Barta's bound for the XXZ model on a 9-site fragment of the body-centred cubic lattice

For 9 spins 1/2, H = Σ (SᵢˣSⱼˣ + SᵢʸSⱼʸ + 0.5 SᵢᶻSⱼᶻ) over 12 bonds: 1–4, 1–5, 2–6, 2–7, 3–6, 3–7, 4–7, 5–7, 6–8, 6–9, 7–8, 7–9. Bound the lowest energy E with total Sᶻ = 1/2, and the step from E to the lowest energy with Sᶻ = 3/2.

Bounds are rounded outwards (lower ones down, upper ones up) unless marked “about”, and the stars' minima are rounded down. Errors and the step's range come from the printed bounds.

Rotating the sublattice {1,6,7} by π about z (Marshall) makes every exchange element −1/2, so E ≥ min Hψ/ψ for any ψ > 0 on the 126 configurations with 4 spins down. If a counts antiparallel bonds, ψ = 1 has Hψ/ψ = 1.5 − 0.75a. As a is at most 10 and averages 12×2×4×5/(9×8) = 20/3, −6 ≤ E ≤ −3.500.

Take ψ = tᵃ with t = 1.19. Exchanging an antiparallel bond's spins adds −½t^(the change in a) to the diagonal energy. The worst configuration at each a:
a | configurations | down spins of the worst | Hψ/ψ
10 | 7 | {4,5,6,7} | −1 − ½(2 + 4t⁻² + 4t⁻⁴) ≥ −4.410
8 | 37 | {2,4,5,6} | −0.5 − ½(t² + 5 + 2t⁻²) ≥ −4.415
6 | 73 | {1,2,3,6} | −½(2t⁴ + 2t² + 2) ≥ −4.422
4 | 9 | {2,3,6,8} | 0.5 − ½(t⁴ + 3t²) ≥ −2.627
So E ≥ −4.422. Raising t worsens the row a = 6, and lowering it a = 10. Numerically, those values of a hold 34% and 20% of the true state's weight.

For comparison, a star of d bonds with Sᶻ = m has its lowest level at −Δ/4 − ½√((d+1)²/4 + (Δ² − 1)m²) if |m| ≤ (d − 1)/2, where Δ = 0.5 is the zz coupling. Its polarized states, at Δd/4, lie higher. H is the sum of the stars of 2, 4 and 6 bonds around {1,6,7}, with the minima −0.125 − ½√(1.5² − 0.75×0.5²), −0.125 − ½√(2.5² − 0.75×0.5²) and −0.125 − ½√(3.5² − 0.75×0.5²), so E ≥ −0.844 − 1.357 − 1.862 = −4.063.

The eigenvector certifies −3.91921 ≤ E ≤ −3.91920. Barta's and Rayleigh's bounds, each optimized, with parameters counted after symmetry and errors relative to that upper end:
  tᵃ (1 parameter): −4.415 (13%) and −3.814 (2.7%)
  a factor per bond and site (8 parameters): −3.990 (1.8%) and −3.897 (0.57%)
  + pairs at distance 2 (11 parameters): −3.957 (0.96%) and −3.91824 (0.024%)
  + all pairs (11 parameters): −3.957 (0.96%) and −3.91824 (0.024%)
Rayleigh's best t is about 1.224, and at its unrounded value Barta's bound is about −4.7.

With 3 spins down, such functions give [−3.693, −3.6286]. So by them alone the step lies between −3.693 + 3.91824 = 0.22524 and −3.6286 + 3.957 = 0.3284. That sector's eigenvector certifies [−3.63183, −3.63182], and the two eigenvectors narrow the difference to [0.28737, 0.28739].